The π–π dispersion coefficient between 1,2,3-triazine and cyclopropenone

1,2,3-Triazine, C₃H₃N₃, is the planar ring N–N–N–CH–CH–CH, numbered 1 to 6 in that order. The ring atoms lie on a circle in the yz plane, with z pointing from its centre to N2 and numbers increasing from +z towards +y, and outside bonds are radial. Its bonds, and their symmetric copies, are N1–N2 = 1.32, N3–C4 = 1.33, C4–C5 = 1.39 and C–H = 1.09 Å. It is described by 6 π electrons (36 more are frozen) in 6 orbitals: π₁² π₂² π₃² of Hartree–Fock (RHF) in cc-pVDZ, and the 3 virtual π combinations closest to the STO-3G space.

Cyclopropenone, C₃H₂O, is the planar ring C(O)–CH–CH, numbered 1 to 3 in that order, with O4 on C1. The ring atoms lie on a circle in the yz plane, with z pointing from its centre to C1 and numbers increasing from +z towards +y, and outside bonds are radial. Its bonds, and their symmetric copies, are C1–C2 = 1.44, C2–C3 = 1.35, C1–O4 = 1.20 and C–H = 1.09 Å. It is described by 4 π electrons (24 more are frozen) in 4 orbitals: π₁² π₂² of Hartree–Fock (RHF) in cc-pVDZ, and the 2 virtual π combinations closest to the STO-3G space.

Each is in the lowest totally symmetric singlet state of its Coulomb Hamiltonian, whose rounded integrals define a finite-basis problem. Let s and ω be the squared transition dipoles along an axis i and the excitation energies of 1,2,3-triazine, s′ and ω′ those of cyclopropenone along j, and X_ij = Σss′/(ω + ω′). Bound the dispersion energy −C₆/R⁶ in atomic units from moments of the two spectra. Bounds are rounded outwards. Widths are taken from the printed bounds; other table entries, intermediate steps and diagnostics use unrounded values.

As exceptions, the intervals for C₆, the geometric mean and Tang's rule come from other printed intervals. So does any percentage after “at least”, which is rounded down.

In each energy, 1/(ω + ω′) has derivatives of alternating sign. So Gauss's rule from k Lanczos steps (a₁ is the mean ω, b₁ its spread) bounds X from below, and Radau's, with one more line at the gap Δ, from above. The ground states and gaps come from untimed diagonalizations, and are then verified. Each row gives a spectrum's main excitation, its moments, and both rules as strengths at energies (π orbitals give no dipole along x):
spectrum | largest part | Δ | Σs | a₁ | b₁ | Radau, k = 1 | a₂ | Gauss, k = 2
1,2,3-triazine, z | 46% π₃ → π₄ | 0.346 | 3.973 | 0.4510 | 0.0809 | 1.479 at 0.3460, 2.494 at 0.5133 | 0.8447 | 3.824 at 0.4351, 0.149 at 0.8606
1,2,3-triazine, y | 46% π₃ → π₅ | 0.235 | 3.891 | 0.4524 | 0.0745 | 0.409 at 0.2350, 3.482 at 0.4779 | 0.9376 | 3.806 at 0.4412, 0.086 at 0.9488
cyclopropenone, z | 92% π₂ → π₄ | 0.448 | 3.041 | 0.4611 | 0.0772 | 2.956 at 0.4480, 0.085 at 0.9169 | 1.031 | 2.988 at 0.4508, 0.053 at 1.0413
cyclopropenone, y | 63% π₂ → π₃ | 0.371 | 1.907 | 0.5011 | 0.0891 | 0.609 at 0.3710, 1.298 at 0.5621 | 0.7006 | 1.665 at 0.4671, 0.242 at 0.7346

The gaps alone give X_zz ≤ 3.973×3.041/(0.346 + 0.448) ≈ 15.3, and the means give X_zz ≥ 3.973×3.041/(0.4510 + 0.4611) ≈ 13.2. The two-line Radau spectra give X_zz ≤ 1.479×2.956/0.7940 + 1.479×0.085/1.2629 + 2.494×2.956/0.9613 + 2.494×0.085/1.4302 ≈ 13.5, and the Gauss ones X_zz ≥ 3.824×2.988/0.8859 + 3.824×0.053/1.4764 + 0.149×2.988/1.3114 + 0.149×0.053/1.9019 ≈ 13.3. Averaged over orientations, C₆ = ⅔(X_zz + X_zy + X_yz + X_yy).
k | Lanczos ms | X_zz | X_zy | X_yz | X_yy | C₆ | width/middle
1 | 0.5 | [13.24, 13.43] | [7.95, 8.10] | [12.95, 13.14] | [7.78, 7.93] | [27.94, 28.40] | 1.6%
2 | 0.9 | [13.3789, 13.3854] | [8.0586, 8.0650] | [13.0694, 13.0734] | [7.8731, 7.8781] | [28.253, 28.268] | 0.053%
3 | 1 | [13.3837, 13.3842] | [8.06403, 8.06430] | [13.0719, 13.0723] | [7.87730, 7.87745] | [28.2646, 28.2655] | 0.0032%

From k = 2, taking only 1,2,3-triazine to k = 3 closes 45% of the unrounded width, and taking only cyclopropenone there closes 50%.

At a fixed orientation, the pair of axes along the separation (listed first) counts four times and each transverse pair once. For example:
axes of 1,2,3-triazine | parallel axes of cyclopropenone | C₆ | k = 3
x, y, z | x, y, z | X_yy + X_zz | [21.2610, 21.2617]
x, y, z | x, z, y | X_yz + X_zy | [21.1359, 21.1366]
x, y, z | z, x, y | X_zy | [8.06403, 8.06430]
x, y, z | y, x, z | X_zz | [13.3837, 13.3842]
z, x, y | x, y, z | X_yz | [13.0719, 13.0723]
z, x, y | x, z, y | X_yy | [7.87730, 7.87745]
z, x, y | z, x, y | X_yy + 4X_zz | [61.4121, 61.4143]

With up to 14 steps, the like pairs' coefficients are C in [46.121, 46.122] (1,2,3-triazine) and C′ in [17.333, 17.334] (cyclopropenone). Their geometric mean, [28.273, 28.276], is an upper bound by Cauchy–Schwarz, and is at least 0.026% too high. With the mean polarizabilities α in [11.803, 11.804] and α′ in [7.0638, 7.0639], Tang's rule 2CC′/(Cα′/α + C′α/α′) gives [28.265, 28.267], which overlaps the enclosure.